Be³⁺ in a trap and in an electric field of 3, m = 2: a short moment bootstrap, with its complete proof

An electron moves at distance r from a nucleus of charge 4 fixed at the origin. A harmonic trap of frequency 1 is centred on the origin. An electric field of 3 is parallel to z. E is the lowest level with angular momentum 2 about the z axis. In atomic units
  H = −∇²/2 + V, with V = −4/r + 3z + r²/2.
A large variational calculation gives E ≈ −2.26899 (computed). The task is to bound E from both sides without a basis set, by a proof that can be checked by hand.

The configurations are |z| ≤ r. The lowest state is unique and has no nodes beyond those that its symmetry forces, so it is χ times a function of r and z, where χ = (x + iy)². As ∇²χ = 0, ∇²(χf) = χΔf, where Δf = ∇²f + 2∇χ·∇f/χ. Then
  |∇r|² = 1, |∇z|² = 1, ∇r·∇z = z/r, Δr = 6/r, Δz = 0.

Let ψ be the lowest state, ⟨X⟩ the mean of X with weight |ψ|², and g = ∇ ln(ψ/χ). For any function f, ⟨f(H − E)⟩ = 0, which after integrating by parts reads
  ⟨f|g|²/2 + f(V − E) − Δf/4⟩ = 0.
For any vector field Y, integrating by parts gives
  ⟨Y·g + div Y/2⟩ = 0,
where div includes the weight |χ|², so that div(h∇v) = ∇h·∇v + hΔv. Here Y and ∇f must stay bounded near the charges, have no jumps, and grow at most like a power, so that no boundary term is left. The bootstrap keeps a few of these identities, forgets that they come from a wave function, and allows any probability distribution of the configuration and of g that satisfies them. The bound is the lowest energy of any allowed distribution. An identity that this distribution already satisfies can't improve it alone. One that it violates may not either, if other distributions tie with it. To prove a bound, add the identities with multipliers, so that f and Y become sums, and κ multiplies the virial theorem, ⟨|g|²/2 − V′/2⟩ = 0, where V′ is the derivative of V with respect to a dilation, which multiplies each term by its degree in length. Completing the square in g gives
  ⟨f(V − E) − κV′/2 − Δf/4 + div Y/2 − |Y|²/(2(f + κ))⟩ ≤ 0, provided that f ≥ 0 and f + κ ≥ 0.
So if the function in these brackets is nowhere negative with E₀ in place of E, then (E − E₀)⟨f⟩ ≥ 0, and E ≥ E₀. “Proved” means that this was verified rigorously for all configurations by Bernstein subdivision. Proved bounds are rounded outwards. Limits are for ε → 0⁺, and a vanishing probability can still add to a mean that is large there. The distributions are rounded, so they meet even the kept identities only to within about 3% of their terms.

Each round scans a list of 18 simple identities for single additions, taking each f with its matching Y. It also looks for groups, by adding all the identities up to some degree and, if they gain, dropping the least useful in turn. It sets aside additions that gain too little, are numerically doubtful, or would bring more than 6 new identities or 12 in all. Of the rest it keeps the one with the largest estimate of ln(old gap/new gap)/(n + 1), even if another has a better bound. Here n is the number of identities added, and the gap is to the computed E. Any other additions shown are picked afterwards, and only if their bounds are worse and don't nearly tie. The tests on the distributions also come afterwards, and play no part in the choice.

Start with (1) and (2):
  (1) f = 1: ⟨|g|²⟩/2 − 4⟨1/r⟩ + 3⟨z⟩ + ⟨r²⟩/2 − E = 0.
  (2) Y = ∇r: ⟨∇r·g⟩ + 3⟨1/r⟩ = 0.
With f = 1 and Y = 1.4∇r, E ≥ −5.5 is proved.
The allowed distribution with the lowest energy is about this one (computed), which no wave function has:
  probability 1 at r = 3, z = −3 (along −z), with g = −1.4∇r
  probability 0.11ε at r = ε, z = ε (at the origin, along +z), with g = −1.4∇r

Round 1. Some of the candidate identities, tested on this distribution with E = −5.5:
  (3) Y = r∇z: ⟨r∇z·g⟩ + ⟨z/r⟩/2 = 0.
    Here the left side is 4.20 − 0.50 ≈ 3.70.
  (4) Y = ∇z: ⟨∇z·g⟩ = 0.
    Here the left side is 1.40.
Adding identities to those kept so far would give (computed):
  (3): E ≥ −3.1
  (4): E ≥ −3.5
Keep (3). With f = 1 and Y = 3.49∇r + 0.9r∇z, E ≥ −3.13 is proved.

Round 2. Some of the candidate identities:
  (5) Y = z∇r: ⟨z∇r·g⟩ + 7⟨z/r⟩/2 = 0.
  (6) Y = z∇z: ⟨z∇z·g⟩ + 1/2 = 0.
  (7) f = r²: ⟨r²|g|²⟩/2 − 7/2 − 4⟨r⟩ + 3⟨r²z⟩ + ⟨r⁴⟩/2 − E⟨r²⟩ = 0.
  (8) Y = r²∇r: ⟨r²∇r·g⟩ + 4⟨r⟩ = 0.
  (9) The virial theorem, from ⟨[H, G]⟩ = 0 for the generator G of dilations: ⟨|g|²⟩/2 − 2⟨1/r⟩ − 3⟨z⟩/2 − ⟨r²⟩/2 = 0.
  (10) Y = r∇r: ⟨r∇r·g⟩ + 7/2 = 0.
Adding identities to those kept so far would give (computed):
  (5): E ≥ −2.76
  (6): no gain (meaning under about 1% of what is left to gain)
  (7) and (8): E ≥ −2.38
  (9): no gain
  (10): E ≥ −3.09
Keep (7) and (8). Leaving one of them out would give, for example (computed):
  (7) alone: no gain
With none left out, the optimum is near f = 1 + 0.0696r² and Y = (1.33 + 0.467r²)∇r + 1.5r∇z.
The search goes on, and adds identities in two more rounds. A short proof is then sought for each round in turn, from the last back, and this is the latest round that gives one. The best bound proved along the way, by Bernstein subdivision, is E ≥ −2.275, with f = 1 + 4.9r + 0.0514r², Y = (6.938 + 5.35r²)∇r + (16.326r − 2.4)∇z and κ = 1.1.

No short proof is found for E₀ = −2.4 or −2.42, so settle for E₀ = −2.5. Try larger and larger scales for the multipliers, rounding them to whole numbers one at a time and optimizing the rest again. The shortest proof found has f = 40 + 3r² and Y = (54 + 19r²)∇r + 63r∇z. Then
  Δf = 42
  div Y = 324/r + 63z/r + 152r
  |Y|² = (54 + 19r²)² + 126z(54 + 19r²) + 3969r²
  U = f(V − E₀) − Δf/4 + div Y/2 = 2/r + 89.5 + 31.5z/r + 64r + 120z + 27.5r² + 9r²z + 1.5r⁴
No term of f is negative, so it remains to show that 2fU ≥ |Y|². Multiply by D = r, which is positive:
  2DU = 4 + 179r + 63z + 128r² + 240rz + 55r³ + 18r³z + 3r⁵
  D|Y|² = 2916r + 6804rz + 6021r³ + 2394r³z + 361r⁵
  N = D(2fU − |Y|²) = 160 + 4244r + 2520z + 5132r² + 2796rz − 3284r³ + 189r²z + 384r⁴ − 954r³z − 76r⁵ + 54r⁵z + 9r⁷
Put z = 2rv − r, with r ≥ 0 and 0 ≤ v ≤ 1. Then
  N = 160 + 1724r + 2336r² + 5040rv − 3473r³ + 5592r²v + 1338r⁴ + 378r³v − 76r⁵ − 1908r⁴v − 54r⁶ + 9r⁷ + 108r⁶v
Rounding each coefficient down gives N ≥ Q, where
  Q = 160 + 1720r + 2330r² + 5040rv − 3480r³ + 5590r²v + 1330r⁴ + 378r³v − 76r⁵ − 1910r⁴v − 54r⁶ + 9r⁷ + 108r⁶v
    Its terms come closest to cancelling near r = 3, v = 1, so try simple squares, including some that are small there, and choose among them by linear programming:
    = r²(185 + 31r)(9 − 6r + r²)²/5 + r(7 + 7v + 107rv)(9 − r²)² + r(3 − r)²(620 + 2500v + 14r⁴ + 5r³v)/5 + r(1 − v)(27 + 77r + r⁴) + 160 + 10r + 79r³/5 + 8r⁴/5 + 4r³v + 7r⁴v + r⁶/5
In the final forms, every term is a product of squares and of factors that are nonnegative in the allowed ranges, so N ≥ 0 everywhere, and E ≥ −2.5.

For an upper bound, try ψ = χP exp(−S), with S = αr and P a polynomial. With the parameters optimized (computed), a constant polynomial gives 0.895. Add up to three more terms, one at a time, for as long as each closes at least 5% of the gap to the computed E and leaves the working short.
For the first of them, eight candidates are tried. The best, and a few of those that do clearly worse, would give:
  z²: 0.892
  r: 0.816
  rz²: 0.885
  z: −0.361
  rz: −0.094
Keep z.
The other seven are tried for the next term, and are listed in the same way:
  r²z: −0.425
  z²: −1.064
  r²: −0.396
Keep z².
The other six are tried for the next term, and are listed in the same way:
  rz²: −1.153
  r²: −1.091
  rz: −1.171
  r²z: −1.139
  r: −1.073
Keep rz.

Take S = 7r/3 and P = 1 − z + 2z² − rz. By the variational principle E ≤ ⟨WP² + |∇P|²/2⟩/⟨P²⟩, where ⟨X⟩ is now the mean of X with weight |χ|² exp(−2S). Here
  W = V + ΔS/2 − |∇S|²/2 = 3/r − 49/18 + 3z + r²/2
  P² = 1 − 2z − 2rz + 5z² + 2rz² − 4z³ + r²z² − 4rz³ + 4z⁴
  |∇P|²/2 = 1/2 + r + z²/r − 4z + r²/2 − 4rz − 4z³/r + 19z²/2
Averaged over directions with weight |χ|², z → 0, z² → r²/7, z³ → 0, z⁴ → r⁴/21 and z⁵ → 0. The radial integral has the weight r⁶, with r from 0 to ∞. Every integrand is then a polynomial times an exponential, and ∫rⁿ exp(−kr) = n!/kⁿ⁺¹.
With the exact means, ⟨P²⟩ = 382/49 and ⟨WP² + |∇P|²/2⟩ ≈ −8.9678, which proves E ≤ −1.150.

Together, −2.5 ≤ E ≤ −1.150, a window of 1.35.